Quantum Max Cut on a bipartite graph with 12 vertices and 16 edges

On 12 qubits, hᵢⱼ = (1 − SWAPᵢⱼ)/2 projects on a singlet. Bound the top eigenvalue λ of Σ hᵢⱼ over the 16 edges 1–2, 1–10, 2–3, 2–5, 2–9, 3–4, 4–5, 4–6, 4–8, 6–7, 7–8, 7–11, 7–12, 9–10, 10–11, 10–12.

Bounds are rounded outwards (lower ones down, upper ones up). Percentages come from the printed bounds, and the share of λ that the cut achieves is rounded down.

Any state's score bounds λ from below. A maximum cut, {1,3,5,6,8,9,11,12} | {2,4,7,10}, takes every edge, and scores 16/2 as a product state. Singlets on the matching 2–9, 4–8, 7–12, 10–11 leave 1/4 on the other edges, and score 4 + 12/4 = 7.

From above, a star of d edges has Σh ≤ (d+1)/2, so the positive parts of 2⟨h⟩ − 1 form a fractional matching. Its dual, yᵢ + yⱼ ≥ 1 with y = 1 on {2,4,7,10} (0 elsewhere), gives λ ≤ (16 + 4)/2 = 10.

Squares of Hermitian operators are nonnegative, and expand by h² = h and {hᵢⱼ, hᵢₖ} = (hᵢⱼ + hᵢₖ − hⱼₖ)/2. Images are under the 128 symmetries generated by (3 5), (11 12), (6 8), (2 10)(3 11)(4 7)(5 12) and (1 3)(4 10)(5 9)(6 11)(8 12).
  (5 − 2(h₁,₂ + h₂,₃ + h₂,₅ + h₂,₉))² = 25 − 10(h₁,₂ + h₂,₃ + h₂,₅ + h₂,₉) − 2(h₁,₃ + h₁,₅ + h₁,₉ + h₃,₅ + h₃,₉ + h₅,₉), weight 1, 4 images
The weighted sum is ≥ 0, with constant 4×25 = 100. Dropping non-edges, each coefficient of −h should reach 10:
  16 edges like 1–2: 10
So λ ≤ 100/10 = 10.

Diagonalization certifies 9.8242 ≤ λ ≤ 9.8243. Measured from the lower end, the stars are 1.8% off and these squares 1.8%. At level k of a hierarchy, a semidefinite program finds the best sum of squares of degree-k polynomials in Paulis or swaps:
  Pauli level 1 (7 moments): λ ≤ 16.0001, 63% off
  swap level 1 (70 moments): λ ≤ 9.8842, 0.61% off
  Pauli level 2 (70 moments, 0.1 s): λ ≤ 9.8626, 0.39% off
  swap level 1 plus products of two edges (146 moments, 0.2 s): λ ≤ 9.8262, 0.020% off

Uncertified ⟨h⟩ at swap level 1 (in brackets, the top eigenstate), for one edge of each symmetry class: 0.62 (0.61) on 1–2.

Total spin 6 scores 0. For each lower total spin S, the top eigenvalue, and its bound from swap level 1 with ⟨hS²⟩ = S(S+1)⟨h⟩ imposed:
  S = 5, irrep [11,1], dimension 12 − 1 = 11: 3; bound 3.019
  S = 4, irrep [10,2], dimension 66 − 12 = 54: 5.762; bound 5.964
  S = 3, irrep [9,3], dimension 220 − 66 = 154: 8.044; bound 8.319
  S = 2, irrep [8,4], dimension 495 − 220 = 275: 9.824; bound 9.877
  S = 1, irrep [7,5], dimension 792 − 495 = 297: 9.194; bound 9.496
  S = 0, irrep [6,6], dimension 924 − 792 = 132: 8.837; bound 9.180
Only S = 2 has a bound reaching λ.

By the printed squares alone, the cut achieves 8/10 ≥ 80.0% of λ.